The spin of three strongly repelling electrons on an icosahedron

The 12 sites have one orbital each, and the 30 bonds are 1–2–…–7, 8–9–10–11–12, 1–6, 1–8, 1–9, 1–12, 2–6, 2–7, 2–9, 3–7, 3–9, 3–10, 4–7, 4–10, 4–11, 5–7, 5–11, 5–12, 6–12, 8–10, 8–11 and 8–12. The Hamiltonian is H = −t Σ hᵢⱼ + U Σ nᵢ↑nᵢ↓, where hᵢⱼ = Σσ (c†ᵢσ cⱼσ + h.c.) hops along a bond. Here t = −1, so energies are in units of |t|.

This finite Hubbard model holds three electrons, and E(S) is its lowest energy with total spin S. Which spin does the ground state have at large U, and from which U on can that be proved?

Each U that suffices for the proof is rounded up (after a tiny safety margin that can shift even round values).

The one-electron levels are −2.23607 (three times), −1 (five times), 2.23607 (three times) and 5. The fully polarized state fills the lowest three, for an energy of −6.7082 at any U. Let T be the hopping, P project on states with no doubly occupied site, and Q = 1 − P. At U = ∞ only PTP is left.

S | multiplets in P | in Q | lowest of T | lowest of PTP
1/2 | 440 | 132 | −6.7082 | −6.1450
3/2 | 220 | 0 | −6.7082 | −6.7082

The quartet wins at U = ∞, and since that state feels no repulsion, its energy E* ≈ −6.7082 is an upper bound at every U. For another spin, let γ be the height of PTP above E*, and κ the depth of T below E*, so that Q(H − E*)Q ≥ U − κ. With B = QTP, the Schur complement shows that this spin lies above E* once U > κ + ‖B(PTP − E*)⁻¹B†‖, and more crudely once U > κ + ‖B‖²/γ. For S = 1/2 the crude value is about 0.0000 + 21.48/0.5632. Keeping all of QHQ gives the exact U at which the spin passes E*. Each value is rounded up and verified (0.2 s in all), and covers every larger U.

S | κ | γ | ‖B‖² | U that suffices: crude | with the resolvent | with all of QHQ
1/2 | 0.0000 | 0.5632 | 21.48 | 38.2 | 4.39 | 0.01

So the ground state is a quartet for every U ≥ 0.01. The three electrons all fit in the lowest, degenerate level, so κ = 0 and reversing a spin can gain no hopping energy. Each other spin starts at or above E* and is concave in U, so it lies above E* for every U > 0. This is flat-band ferromagnetism. Uncertified values of E(S) − E*, for the spins that depend on U, are:

U | S = 1/2
0.5 | 0.067
1 | 0.122
2 | 0.204
5 | 0.336
10 | 0.424

Other electron numbers N < 12 go the same way, where no spin has over 2600 multiplets.

N | E* | other S | κ | γ | ‖B‖² | U with the resolvent | with all of QHQ
2 | −4.4721 (S = 1) | 0 | 0.0000 | 0.3778 | 20.00 | 4.48 | 0.01
4 | −8.0527 (S = 1) | 0 | 0.8916 | 0.3665 | 36.73 | 11.8 | 7.09
4 | the same | 2 | −0.3445 | 0.3445 | 0.00 | 0 | 0